Bounds on the lowest ²Bu and ⁴Ag levels of He₂H₂³⁺ (trans chain, R = 1.5 bohr)

Three electrons move in the continuum around fixed nuclei: H(1), He(1), He(2) and H(2) form a chain with bonds R, bond angles of 120° and a dihedral angle of 180°, where R = 1.5. In atomic units Ĥ = h₁ + h₂ + h₃ + 1/r₁₂ + 1/r₁₃ + 1/r₂₃, with h = −∇²/2 − 1/r_H(1) − 2/r_He(1) − 2/r_He(2) − 1/r_H(2). Energies omit the nuclear repulsion, 2·2/1.5 + 4/1.5 + 2·2/2.598 + 1/3.969 ≈ 7.125. The point group is C2h, with H(1) at (1.50, 1.30, 0), He(1) at (0.75, 0, 0), He(2) at (−0.75, 0, 0) and H(2) at (−1.50, −1.30, 0). In each of the sectors ²Bu (transforming like x) and ⁴Ag (totally symmetric), the levels are E₀ ≤ E₁ ≤ …, with each multiplet counted once. Enclose E₀.

Bounds are rounded outwards (lower ones and ρ down, upper ones up). Percentage gaps come from the printed numbers.

The simplest bound unites the centres. With the hydrogen-like g_A = −∇²/2 − 6/r_A, h = (1/6)g_H(1) + (1/3)g_He(1) + (1/3)g_He(2) + (1/6)g_H(2), so dropping the repulsion and filling each g's shells gives at least −40.5 for doublets (1s² 2s) and −27 for quartets (1s 2s 2p). The states of h below −0.9 are counted by the eigenvalues above 1 of its Birman–Schwinger kernel. Expanding that in 2024 Sturmians, with a bound on the rest, shows that eigenvalue number 28 is at most 0.983, so there are only 27: 9×ag + 9×bu + 5×au + 4×bg. Gaussian orbitals |i⟩ approximate those, and au + bu + 3×ag + bg more allow for correlation. Bounds on their residuals prove h ≥ Σ eᵢ|i⟩⟨i| − 0.9(1 − P), where P projects on all 33. These are the main ones used below, with their radius about the centre of charge, their mean inverse distance from each kind of centre (which shows where they sit) and their e:

orbital | √⟨r²⟩ | ⟨1/r_H(1)⟩ | ⟨1/r_He(1)⟩ | e
1ag | 0.982 | 0.53 | 1.39 | −4.687
1bu | 1.20 | 0.56 | 1.39 | −3.897
2bu | 1.76 | 0.64 | 0.70 | −2.660
2ag | 2.12 | 0.80 | 0.61 | −2.479
1au | 1.7 | 0.45 | 0.69 | −2.428
3bu | 2.4 | 0.57 | 0.63 | −1.957
1bg | 2.3 | 0.46 | 0.54 | −1.766
4bu | 3.0 | 0.40 | 0.45 | −1.430
5bu | 3.1 | 0.45 | 0.38 | −1.304

Without repulsion a configuration has its bare energy, the sum of its e. Bazley's projection restores part of the repulsion: by Cauchy–Schwarz, 1/r₁₂ is at least the operator that is (Q r₁₂ Q)⁻¹ on a set Q of orbital pairs and 0 elsewhere. One use of it is to split Ĥ into pairs, as half the sum of hᵢ + hⱼ + 2/rᵢⱼ. Each term is then above −7.399 (³Bu) as a triplet and −7.715 (¹Ag) as a singlet. That gives (3/4)(−7.399 − 7.715) ≥ −11.336 for doublets, which have on average 3/2 pairs of each kind, and (3/2)(−7.399) ≥ −11.099 for quartets, whose three pairs are all triplets. With the three projected repulsions kept together, a state with an electron outside P is only known to lie above the other two electrons' bound plus that electron's −0.9. That is a ceiling on the bounds, at −8.480 − 0.9 = −9.380 for doublets and −7.979 − 0.9 = −8.879 for quartets. With all pairs in Q, the sectors with the lowest bounds are:

sector | lowest configuration | bare | configurations | E₀ ≥
²Bu | (1ag)² 1bu | −4.687 − 4.687 − 3.897 = −13.271 | 3100 | −10.932
²Ag | 1ag (1bu)² | −4.687 − 3.897 − 3.897 = −12.481 | 3104 | −10.267
²Au | (1ag)² 1au | −4.687 − 4.687 − 2.428 = −11.802 | 2884 | −9.774
²Bg | (1ag)² 1bg | −4.687 − 4.687 − 1.766 = −11.140 | 2880 | ceiling
⁴Ag | 1ag 1bu 2bu | −4.687 − 3.897 − 2.660 = −11.244 | 1360 | −9.577
⁴Bu | 1ag 1bu 2ag | −4.687 − 3.897 − 2.479 = −11.063 | 1390 | −9.499
⁴Bg | 1ag 1bu 1au | −4.687 − 3.897 − 2.428 = −11.012 | 1360 | −9.306
⁴Au | 1ag 1bu 1bg | −4.687 − 3.897 − 1.766 = −10.350 | 1346 | ceiling

The next bare energies in ²Bu are (1ag)² 2bu at −12.034, (1ag)² 3bu at −11.331 and 1ag 1bu 2ag at −11.063. The next bare energies in ⁴Ag are 1ag 1bu 3bu at −10.541, 1ag 1bu 4bu at −10.014 and 1ag 1bu 5bu at −9.888. With Q limited to pairs of the lowest orbitals (24 s in all), the ceiling and the first two levels' bounds are:

orbitals | ²Bu ceiling | E₀ ≥ | E₁ ≥ | ⁴Ag ceiling | E₀ ≥ | E₁ ≥
2 | −9.449 | −11.210 | −11.088 | −8.922 | −10.683 | −9.980
3 | −9.446 | −11.083 | −10.504 | −8.921 | −9.979 | −9.672
4 | −9.429 | −11.061 | −10.487 | −8.910 | −9.968 | −9.647
6 | −9.423 | −11.039 | −10.117 | −8.905 | −9.642 | −9.436
9 | −9.415 | −11.012 | −10.098 | −8.897 | −9.620 | −9.428
13 | −9.412 | −11.007 | −10.083 | −8.897 | −9.610 | −9.302
27 | −9.406 | −10.989 | −10.071 | −8.891 | −9.598 | −9.071
30 | −9.390 | −10.962 | −10.054 | −8.883 | −9.587 | −9.053
33 | −9.380 | −10.932 | −10.039 | −8.879 | −9.577 | −9.043

For a normalized ψ of K symmetrized correlated Gaussians, λ = ⟨Ĥ⟩ is an upper bound and r = (Ĥ − λ)ψ is the residual. If λ < ρ ≤ E₁, then (Ĥ − E₀)(Ĥ − ρ) ≥ 0, which gives Temple's E₀ ≥ λ − ‖r‖²/(ρ − λ). Even with half its kinetic energy, h is certified to stay above −7.2. So with T the electrons' kinetic energy and any s > 0, Ĥ + c ≥ (T + s)/2 for c = 21.6 + s/2. Dividing the product by Ĥ + c discounts the residual's short wavelengths, and gives the weighted bound E₀ ≥ λ − μ(ρ + c)/(ρ − λ) for a certified μ ≥ 2⟨r|(T + s)⁻¹|r⟩. Both norms are rounded up far enough to cover the rounding of λ.

²Bu has ρ = −10.039, s = 5 and c = 24.1:

K | λ | ‖r‖² | μ | Temple's bound | weighted bound | seconds
4 | −10.669 | 8.47 | 0.177 | −24.2 | −14.620 | 0.2
8 | −10.737 | 7.95 | 0.117 | −22.2 | −13.094 | 0.5
16 | −10.786 | 5.08 | 0.0452 | −17.59 | −11.637 | 1.5
32 | −10.804 | 3.01 | 0.0159 | −14.74 | −11.097 | 4.7
64 | −10.8102 | 1.75 | 0.00517 | −13.08 | −10.9045 | 17
128 | −10.8122 | 1.08 | 0.00142 | −12.21 | −10.8381 | 64
256 | −10.81275 | 0.473 | 0.000352 | −11.425 | −10.81915 | 260

In the last row ρ − λ = 0.77375, so the weighted bound subtracts 0.000352·14.061/0.77375 ≤ 0.00640.

⁴Ag has ρ = −9.043, s = 5 and c = 24.1:

K | λ | ‖r‖² | μ | Temple's bound | weighted bound | seconds
4 | −9.324 | 10.2 | 0.269 | −45.7 | −23.738 | 0.3
8 | −9.434 | 7.70 | 0.132 | −29.2 | −14.518 | 0.6
16 | −9.491 | 5.42 | 0.0597 | −21.6 | −11.498 | 1.8
32 | −9.517 | 3.53 | 0.0224 | −16.97 | −10.229 | 5.3
64 | −9.526 | 2.10 | 0.00730 | −13.88 | −9.754 | 17
128 | −9.5294 | 1.12 | 0.00195 | −11.84 | −9.5898 | 67
256 | −9.5302 | 0.569 | 0.000497 | −10.70 | −9.5456 | 260

In the last row ρ − λ = 0.4872, so the weighted bound subtracts 0.000497·15.057/0.4872 ≤ 0.0154.

Here are the lower bounds together. In brackets is each one's gap to the best upper bound, relative to the ionization energy (the ion's ground energy, from a separate trial function, less this level's upper bound: −8.434 + 10.812 = 2.378 for ²Bu) and the mean electron repulsion (1.605 for ⁴Ag).

method | ²Bu | ⁴Ag
united centres | −40.5 (1248%) | −27 (1088%)
bare | −13.271 (103%) | −11.244 (107%)
pairs | −11.336 (22%) | −11.099 (98%)
Bazley, 33 orbitals | −10.932 (5.0%) | −9.577 (2.9%)
Temple | −11.425 (26%) | −10.70 (73%)
weighted | −10.81915 (0.27%) | −9.5456 (0.96%)
E₀ ∈ | [−10.81915, −10.81275] | [−9.5456, −9.5302]

⁴Ag − ²Bu is in [1.26715, 1.28895], and the first row whose bound on ⁴Ag proves that order is "Bazley, 33 orbitals". Adding at least 7.124 for the centres puts ²Bu above −3.696, at least 1.151 above separated ground-state He + He⁺ + H⁺ + H⁺ (at most −(2 − 5/16)² − 2 ≤ −4.847, by a screened 1s² trial function). Adding at least 7.124 for the centres puts ⁴Ag above −2.422, at least 2.078 above separated ground-state He⁺ + He⁺ + H + H⁺ (−2 − 2 − 1/2 = −4.5). The lowest doublet is ²Bu, as the same methods give ²Ag ≥ −10.267, ²Au ≥ −9.774 and at least −9.380 in every other sector. The lowest quartet is ⁴Ag, as the same methods give ⁴Bu ≥ −9.499, ⁴Bg ≥ −9.306 and at least −8.879 in every other sector. The last trial functions have these means, which are not bounds (Σ runs over the electrons or their pairs, and equivalent centres are averaged):

state | kinetic energy | r₁₂ | Σ1/rᵢⱼ | Σ1/r_H(1) | Σ1/r_He(1)
²Bu | 5.317 | 1.72 | 2.235 | 1.671 | 3.756
⁴Ag | 5.490 | 2.16 | 1.605 | 1.746 | 3.283